Closed-form bounds for a C₁₂H₁₂ non-Kekulé diradical with one hexagon in the Hubbard model

The molecule is C₁₂H₁₂, with the SMILES [CH2]c1cc([CH2])c(C=C)cc1C=C. Its 12 carbons, numbered in that order, have one π orbital each, and the 12 bonds are 1–2–3–4–5, 6–7–8, 9–10–11–12, 2–10, 4–6 and 6–9. The Hamiltonian is H = −t Σ hᵢⱼ + U Σ nᵢ↑nᵢ↓, where hᵢⱼ = Σσ (c†ᵢσ cⱼσ + h.c.) hops along a bond. Here t = 1 and U = 4, so energies are in units of t.

We bracket E₀, the lowest energy of this finite lattice model with 12 π electrons, from the bond graph and its spectrum. Working figures are rounded, while bounds come from interval arithmetic.

Bounds are rounded outwards (lower ones down, upper ones up), and working figures to the nearest. Gaps and percentages come from the printed bounds.

The graph is bipartite, with the seven atoms 1, 3, 5, 6, 8, 10 and 12 on one sublattice and five on the other, so by Lieb's theorem the ground state has spin 1. Its adjacency matrix A has two zero eigenvalues, and the others are ±x, where y = x² solves y⁵ − 12y⁴ + 50y³ − 90y² + 69y − 18 = 0. So x = 2.3344, 1.7321, 1.4142, 1 and 0.7420. Dropping the repulsion gives E₀ ≥ −2Σx ≥ −14.446.

Langer and Mattis's bound splits H − 12 by spin, into two copies of Tσ + Σsᵢ(nᵢσ − ½), where Tσ is one spin's hopping and sᵢ = 2nᵢ,−σ − 1 = ±1 is conserved. With s the diagonal matrix of those signs, each is at least −½tr√(A² + 1 − (As + sA)). Changing sign on one sublattice reverses only the last term, so by concavity it can be dropped:
E₀ ≥ 12 − tr√(A² + 1) ≈ 12 − 2(2.5396 + 2.0000 + 1.7320 + 1.4142 + 1.2452) − 2×1 = −7.8620, and the certified bound is E₀ ≥ −7.863.

Counting closed walks avoids the eigenvalues. From tr A² = 24, Jensen's inequality gives E₀ ≥ 12 − 12√(2 + 1) ≥ −8.785. The graph has 12 bonds, 16 two-bond paths, 20 three-bond paths, four three-armed stars and one 6-cycle, so tr A⁴ = 2×12 + 4×16 = 88 and tr A⁶ = 2×12 + 12×16 + 6×20 + 12×4 + 12×1 = 396. The Gauss rule with these moments of y = x² has nodes at the roots of 6y² − 33y + 22, 0.7762 and 4.7238, with weights 8.2799 and 3.7201. It can only overestimate √(y + 1), whose fourth derivative is negative, so E₀ ≥ −7.936, which recovers 92% of the 0.922 that Jensen lost.

For upper bounds, let the two spins fill the negative levels of −A with opposite staggered potentials ±Δ. At Δ = 1.6, with ω = √(x² + Δ²), each eigenvalue ±x contributes −x²/ω to the hopping energy and Δ/ω to the total staggered moment.

x | eigenvalues | ω | x²/ω | Δ/ω
2.3344 | 2 | 2.830 | 1.926 | 0.565
1.7321 | 2 | 2.358 | 1.272 | 0.679
1.4142 | 2 | 2.135 | 0.937 | 0.749
1.0000 | 2 | 1.887 | 0.530 | 0.848
0.7420 | 2 | 1.764 | 0.312 | 0.907
0.0000 | 2 | 1.600 | 0.000 | 1.000

The hopping energy is −9.954, and the moment per atom is m = 0.7913. Each atom's double occupancy is (1 − mᵢ²)/4, and uneven moments only lower the total, so this spin-density wave's repulsion is at most 12(1 − m²) ≈ 4.486, and E₀ ≤ −5.468. A self-consistent unrestricted determinant reaches −5.536, with |n↑ − n↓| = 0.88 (1, 5), 0.87 (8, 12), 0.78 (3), 0.77 (7, 9, 11), 0.68 (6, 10) and 0.67 (2, 4) on the atoms in brackets.

A product of singlets puts the six-electron ground state on the hexagon {2, 3, 4, 6, 9, 10} (at most −3.6687) and the two-electron one on 7–8 and 11–12 (2 − √8 = −0.8284 each), and leaves one electron on each of atoms 1 and 5. The other four bonds average to zero, so E₀ ≤ −5.325.

With the unrestricted determinant, −7.863 ≤ E₀ ≤ −5.536, a gap of 42% of that state's binding energy from separate atoms. Redoing the closed-form constructions at other U gives:

U | E₀ ≥ | ≤ spin-density wave | ≤ product of singlets | gap to the best of these
0.5 | −13.259 | −12.995 | −10.806 | 2.0%
1 | −12.196 | −11.569 | −9.724 | 5.4%
2 | −10.406 | −8.913 | −7.881 | 17%
8 | −5.078 | −2.925 | −2.992 | 70%
16 | −2.849 | −1.490 | −1.552 | 84%